Bounds on the addition energy of a nine-site piece of the triangular lattice in the Hubbard model

The sites, with one orbital each, lie on a triangular grid:

 1   2       3
   4   5   6   7
     8   9

The 14 nearest-neighbour bonds are 1–2, 4–5–6–7, 8–9, 1–4, 2–4, 2–5, 3–6, 3–7, 4–8, 5–8, 5–9 and 6–9. The Hamiltonian is H = −t Σ hᵢⱼ + U Σ nᵢ↑nᵢ↓, where hᵢⱼ = Σσ (c†ᵢσ cⱼσ + h.c.) hops along a bond. Here t = 1 and U = 4, so energies are in units of t.

E(N) is the lowest energy of this finite lattice model with N electrons and any spin. We bound Δ = E(9) + E(7) − 2E(8).

Bounds are rounded outwards (lower ones down, upper ones up). Differences and percentages come from the printed numbers.

The one-electron levels are −3.4642, −2.1224, −1.1878, 0.1829, 0.5667, 1, 1.2343, 1.7905 and 2, so eight free electrons close a shell below a gap of 0.3838. Site by site, the frontier orbitals are (0.07, 0.36, −0.27, −0.37, 0.23, 0.32, −0.27, −0.60, 0.25) at 0.1829 and (0.69, −0.29, −0.05, −0.10, −0.43, 0.07, −0.05, 0.08, 0.48) at 0.5667.

energy | N = 7 | N = 8 | N = 9 | second difference
free electrons | −13.3659 | −13.1830 | −12.6163 | 0.3838
least interaction energy | 0 | 0 | 0 | 0
best determinant found (upper bounds) | −8.399 | −6.899 | −4.752 | 0.647
Lanczos vector (upper bounds) | −9.660 | −8.120 | −5.959 | 0.621

The Lanczos vectors have spins 1/2, 0 and 1/2. To prove Δ > 0, lower bounds on E(7) and E(9) must add up to more than 2×(−8.120) = −16.240. For each N we minimize ⟨H⟩ over moments for which ⟨A†B⟩ is a positive semidefinite matrix and ⟨A†(Σnᵢ − N)⟩ = 0, averaging over the symmetry (3↔7), and verify the dual solution in interval arithmetic. For N = 7 and 9 every multiplet has a member with total Sᶻ = ½, so that is fixed too. Rung 0 draws A and B from 1, cᵢσ, nᵢ, nᵢ↑nᵢ↓, cᵢ↑cᵢ↓ and the spins Sᵢ, and each later rung adds a family, all together with adjoints, spin-rotated images and i ↔ j.

rung | added | most moments | seconds | E(7) ≥ | E(8) ≥ | E(9) ≥ | Δ ≥ | Δ ≤
0 | – | 398 | 0.2 | −13.366 | −13.076 | −12.337 | −9.463 | 10.533
1 | nᵢ↓cᵢ↑ on the 9 sites | 570 | 0.3 | −10.394 | −9.357 | −7.511 | −1.665 | 3.095
2 | Sᶻᵢcⱼ↑ + S⁻ᵢcⱼ↓ on the 14 bonds | 1733 | 4.1 | −9.910 | −8.566 | −6.490 | −0.160 | 1.513
3 | Sᶻᵢcₖ↑ + S⁻ᵢcₖ↓ on the 12 pairs i, k two bonds apart | 3413 | 21 | −9.829 | −8.408 | −6.325 | 0.086 | 1.197

Rung 3 is the first to prove Δ > 0. By the last, eight electrons are favoured over both 7 and 9 for every chemical potential between −8.120 + 9.829 = 1.709 and −6.325 + 8.120 = 1.795. The last brackets on the three energies are 0.169, 0.288 and 0.366 wide, which makes that on Δ 1.111 wide, or 179% of the trial states' |Δ|.

Rung 2 gives these bounds when it is told less about the sector.

rung 2 with | E(7) ≥ | E(8) ≥ | E(9) ≥ | Δ ≥ | Δ ≤
no condition on Sᶻ | −9.956 | −8.566 | −6.522 | −0.238 | 1.513
only ⟨Σnᵢ⟩ = N | −9.956 | −8.566 | −6.522 | −0.238 | 1.513

These are some of the last rung's uncertified moments, with the symmetry-averaged trial states' in brackets.

moment | N = 7 | N = 8 | N = 9
⟨n₁⟩ | 0.780 (0.757) | 0.954 (0.948) | 1.020 (1.018)
⟨n₂⟩ | 0.767 (0.764) | 0.892 (0.879) | 1.015 (1.028)
⟨n₃⟩ | 0.798 (0.813) | 0.878 (0.893) | 0.980 (0.935)
⟨n₄⟩ | 0.738 (0.727) | 0.890 (0.919) | 0.999 (1.009)
⟨n₅⟩ | 0.725 (0.729) | 0.808 (0.748) | 0.969 (0.997)
⟨n₆⟩ | 0.762 (0.760) | 0.860 (0.874) | 0.979 (0.982)
⟨n₈⟩ | 0.847 (0.860) | 0.938 (0.961) | 1.046 (1.070)
Σ⟨nᵢ↑nᵢ↓⟩ | 0.547 (0.592) | 0.704 (0.764) | 1.003 (1.109)

Around other electron numbers, rung 2 gives:

N | E(N) ≥ | E(N) ≤ | Δ ≥ | trial Δ | Δ ≤
4 | −9.974 | −9.864 | – | – | –
5 | −10.637 | −10.495 | 0.113 | 0.341 | 0.625
6 | −10.903 | −10.785 | 1.023 | 1.415 | 1.651
7 | −9.910 | −9.660 | −0.149 | 0.415 | 0.915
8 | −8.566 | −8.120 | −0.160 | 0.621 | 1.513
9 | −6.490 | −5.959 | −0.318 | 0.758 | 1.820
10 | −3.670 | −3.040 | −0.568 | 0.406 | 1.666
11 | −0.158 | 0.285 | −0.392 | 0.573 | 1.459
12 | 3.848 | 4.183 | – | – | –